Onsager's bound for 50 ions in a round harmonic trap

50 classical point ions move in three dimensions: 4 of kind A (charge q = 1, stiffness s = 1), 40 of kind B (charge q = 1, stiffness s = 2) and 6 of kind C (charge q = 1, stiffness s = 3). A pair at distance r has the energy qq′/r, and the trap gives each particle qsρ²/2, where ρ is its distance from the centre. Enclose the lowest energy E₀.

Bounds are rounded outwards (lower ones down, upper ones up). Percentage gaps come from the printed bounds.

Onsager's idea is to smear each charge over a ball of radius a. By Newton's theorem that can only lower the repulsions, and it adds the self-energy 3q²/(5a). The result is a charged fluid, whose energy is convex in its density, so it can't lie below the fluid's equilibrium.

The fluid. A layer that encloses the charge y balances at ρ³ = y/s, and adds (3/2)(sy²)^(1/3) per unit charge, whose integral is 0.9(sy⁵)^(1/3). Stiffer kinds lie inside, with empty gaps between them.
kind | y | ρ | energy
C | 0 to 6 | 0 to 1.26 | 25.716
B | 6 to 46 | 1.442 to 2.844 | 647.187
A | 46 to 50 | 3.583 to 3.684 | 79.241
The total is 752.144.

Smearing also raises a particle's trap energy by (3/10)qsa². The two costs are least at a³ = q/s, when the ball has the fluid's density, and then total 0.9q²/a. The table uses the unrounded a.
kind | a | cost each | cost in all
A | 1 | 0.9 | 3.600
B | 0.7937 | 1.13393 | 45.357
C | 0.6934 | 1.29802 | 7.788
Subtracting 56.745 gives E₀ ≥ 695.39.

The best of 300 numerical descents gives 695.39 ≤ E₀ ≤ 698.67. Its particles lie at these ρ:
kind | fluid | crystal | 2a | median distance to the nearest particle of any kind
A | 3.58–3.68 | 4 at 3.53–3.54 | 2.00 | 1.65
B | 1.44–2.84 | 4 at 1.88–1.91, 36 at 2.23–2.33 | 1.59 | 1.25
C | 0.00–1.26 | 6 at 0.82–0.84 | 1.39 | 1.16

Overlapping balls account for 6.2% of the gap (uncertified, from unrounded values): 4 AB pairs within 1.79, the closest at 1.64 (under 0.1%); 114 BB pairs within 1.59, the closest at 1.25 (5.7%) and 12 CC pairs within 1.39, the closest at 1.16 (0.5%). The rest is the smeared crystal's energy above the fluid's. Relative to the correlation energy, 53.47, by which the crystal undercuts the 752.144 of the fluid, the gap is 6.1%. Other shapes, each at its best size, do no better:
smearing | lower bound | gap
hollow spheres | 692.56 | 11%
Gaussian clouds | 693.47 | 9.7%
balls of one radius, 0.788 | 695.07 | 6.7%

By the virial theorem the trap holds a third of E₀, so in any ground state its energy is between 231.79 and 232.89.